Second-order bounds on the occupation of π₉ in luminol

Luminol, C₈H₇N₃O₂, has the SMILES Nc1cccc2c(=O)[nH][nH]c(=O)c12, whose order numbers its heavy atoms. It is held planar, with these (y, z) in Å: N1 (−1.36, −2.35), C2 (−0.26, −1.54), C3 (1.04, −2.10), C4 (2.17, −1.29), C5 (2.06, 0.10), C6 (0.79, 0.68), C7 (0.71, 2.16), O8 (1.67, 2.92), N9 (−0.57, 2.66), N10 (−1.72, 1.88), C11 (−1.71, 0.51), O12 (−2.80, −0.09), C13 (−0.38, −0.12), H on N1 (−1.26, −3.35), H on N1 (−2.28, −1.91). The other hydrogens lie on the outer bisectors, with C–H = 1.09 Å and N–H = 1.01 Å. Ĥ is the Coulomb Hamiltonian of 8 of its 16 valence π electrons (84 electrons in all are frozen) in 8 orbitals: π₅² π₆² π₇² π₈² of Hartree–Fock (RHF) in 6-31G, and the lowest 4 of the 5 virtual π combinations closest to the STO-3G space. Its rounded integrals define a finite-basis problem, not the continuum one. Energies are in Eh, with totals counted from E(RHF) = −619.836 Eh. The Fock levels are π₅ −0.457 (34% on N1), π₆ −0.371, π₇ −0.356, π₈ −0.303 (26% on N1), π₉ 0.128 (19% on C6), π₁₀ 0.184 (23% on C2), π₁₁ 0.278 (23% on C11) and π₁₂ 0.308. Percentages are uncertified weights of orbitals on atoms and, below, of vectors in excitations i → a of the RHF determinant (only the largest are listed).

ψ is the lowest of 1764 ¹A′ states (in Cs), and A is the occupation of π₉, the number of electrons in that orbital. Operators are projected on these states. Enclose ⟨A⟩ in ψ with a width quadratic in the error of the trial states φ: the normalized Møller–Plesset wavefunctions through a given order. A sharp floor under the second level may be used. Bounds are rounded outwards. Widths are taken from the printed bounds; other table entries, intermediate steps and diagnostics use unrounded values.

As exceptions, shares of the width and ratios quoted in the text come from the printed numbers. The bound s on the sine of φ's angle to ψ is rounded up.

The one-electron matrix of A has the rounded eigenvalues 0 (×7), 1. Filling the unrounded ones from either end with 4 pairs gives A₋ = 0 ≤ A ≤ A₊ = 2. The second ¹A′ level (77% π₈ → π₉), rounded down, is β = 0.196. A verified Cholesky factorization of Ĥ − β plus a rank-one term proves that only ψ lies below it (this step needs the whole matrix, and is not timed below). Let E and a be the means in φ, r = (Ĥ − E)φ, σ = ‖r‖ and f = (A − a)φ. By Temple and Eckart, the sine of φ's angle to ψ is at most s = σ/√(σ² + (β − E)²).

For x ⊥ φ, subtracting [Ĥ, |x⟩⟨φ| − |φ⟩⟨x|] from A leaves ⟨A⟩ unchanged since ψ is an eigenstate (the hypervirial theorem). In φ, the mean becomes a′ = a − 2⟨r, x⟩ and the spread ρ = ‖f − Kx‖, where K is Ĥ − E projected off φ. Splitting ψ along and across φ then puts ⟨A⟩ between a′ ∓ 2sρ + s²(A∓ − a′ ∓ 2σ‖x‖), and solving Kx ≈ f removes the term linear in s.

Order 4 has E = −0.0426 and σ = 0.007079, so s = 0.007079/√(0.007079² + 0.2386²) ≈ 0.0297. It has a = 0.04423, ‖f‖ = 0.2556 and ⟨r, f⟩ = −0.000625. On f, K has mean 0.67315 and root mean square 0.69178, so the best multiple is x = (0.67315/0.69178²) f = 1.41 f, with ρ = 0.2556×√(1 − (0.67315/0.69178)²) ≈ 0.0589. With x minimizing ρ among m vectors f, Kf, …:
m | ms | ρ | ‖x‖ | a′ | 2sρ | lower | upper
0 | – | 0.256 | 0 | 0.04423 | 0.0152 | 0.029 | 0.062
1 | 9 | 0.0589 | 0.360 | 0.04599 | 0.00349 | 0.0424 | 0.0513
2 | 23 | 0.0214 | 0.396 | 0.04645 | 0.00127 | 0.0451 | 0.0495
4 | 38 | 0.00567 | 0.407 | 0.04657 | 0.000336 | 0.0461 | 0.0487
8 | 56 | 0.000571 | 0.409 | 0.04659 | 3.39×10⁻⁵ | 0.0465 | 0.0484
16 | 85 | 6.82×10⁻⁶ | 0.409 | 0.04659 | 4.05×10⁻⁷ | 0.0465 | 0.0484

At m = 8 the bounds are 0.04659 − 3.39×10⁻⁵ − 0.000880×(0.047 + 0.0058) and 0.04659 + 3.39×10⁻⁵ + 0.000880×(1.953 + 0.0058). The two terms in ρ are then 3.6% of the width, against 92% at m = 0. The last x is 38% π₆² → π₉², 13% π₈² → π₉² and 8.8% π₇² → π₉², and its largest contributions to a′ − a are 0.00058 (π₆² → π₉²), 0.00031 (π₆ π₈ → π₉ π₁₀) and 0.00016 (π₆² → π₉ π₁₂).

Diagonalization gives 0.04669, from which these errors are counted. Each row uses the first m within 15% of its best width, and the last column divides its width by 0.0467, the distance from RHF's 0 to the uncertified true 0.0467 (A₋ or A₊ marks a bound no better than that):
φ | dimension | σ | s | error of a | of the last a′ | width at m = 0 | m used | lower | upper | relative width
RHF | 1 | 0.182 | 0.681 | −0.047 | −0.047 | 0.93 | 0 | A₋ | 0.93 | 20
order 1 | 153 | 0.0647 | 0.268 | −0.026 | −0.0075 | 0.26 | 4 | 0.03 | 0.19 | 3.4
order 2 | 1195 | 0.0298 | 0.125 | −0.012 | −0.0017 | 0.13 | 4 | 0.042 | 0.078 | 0.77
order 3 | 1747 | 0.0145 | 0.0607 | −0.0055 | −0.00041 | 0.068 | 8 | 0.0459 | 0.0536 | 0.16
order 4 | 1764 | 0.00708 | 0.0297 | −0.0025 | −9.9×10⁻⁵ | 0.033 | 8 | 0.0465 | 0.0484 | 0.041
order 6 | 1764 | 0.00168 | 0.00705 | −0.00045 | −5.4×10⁻⁶ | 0.0076 | 8 | 0.04667 | 0.04680 | 0.0028

For RHF the commutator gains less than 15%. From order 1 to order 6, s falls 38-fold, the plain width 34-fold and the corrected one 1200-fold. The largest changes of occupation from RHF are π₆ −0.045, π₈ −0.042, π₉ +0.047, π₁₀ +0.032 and π₁₂ +0.019 (uncertified).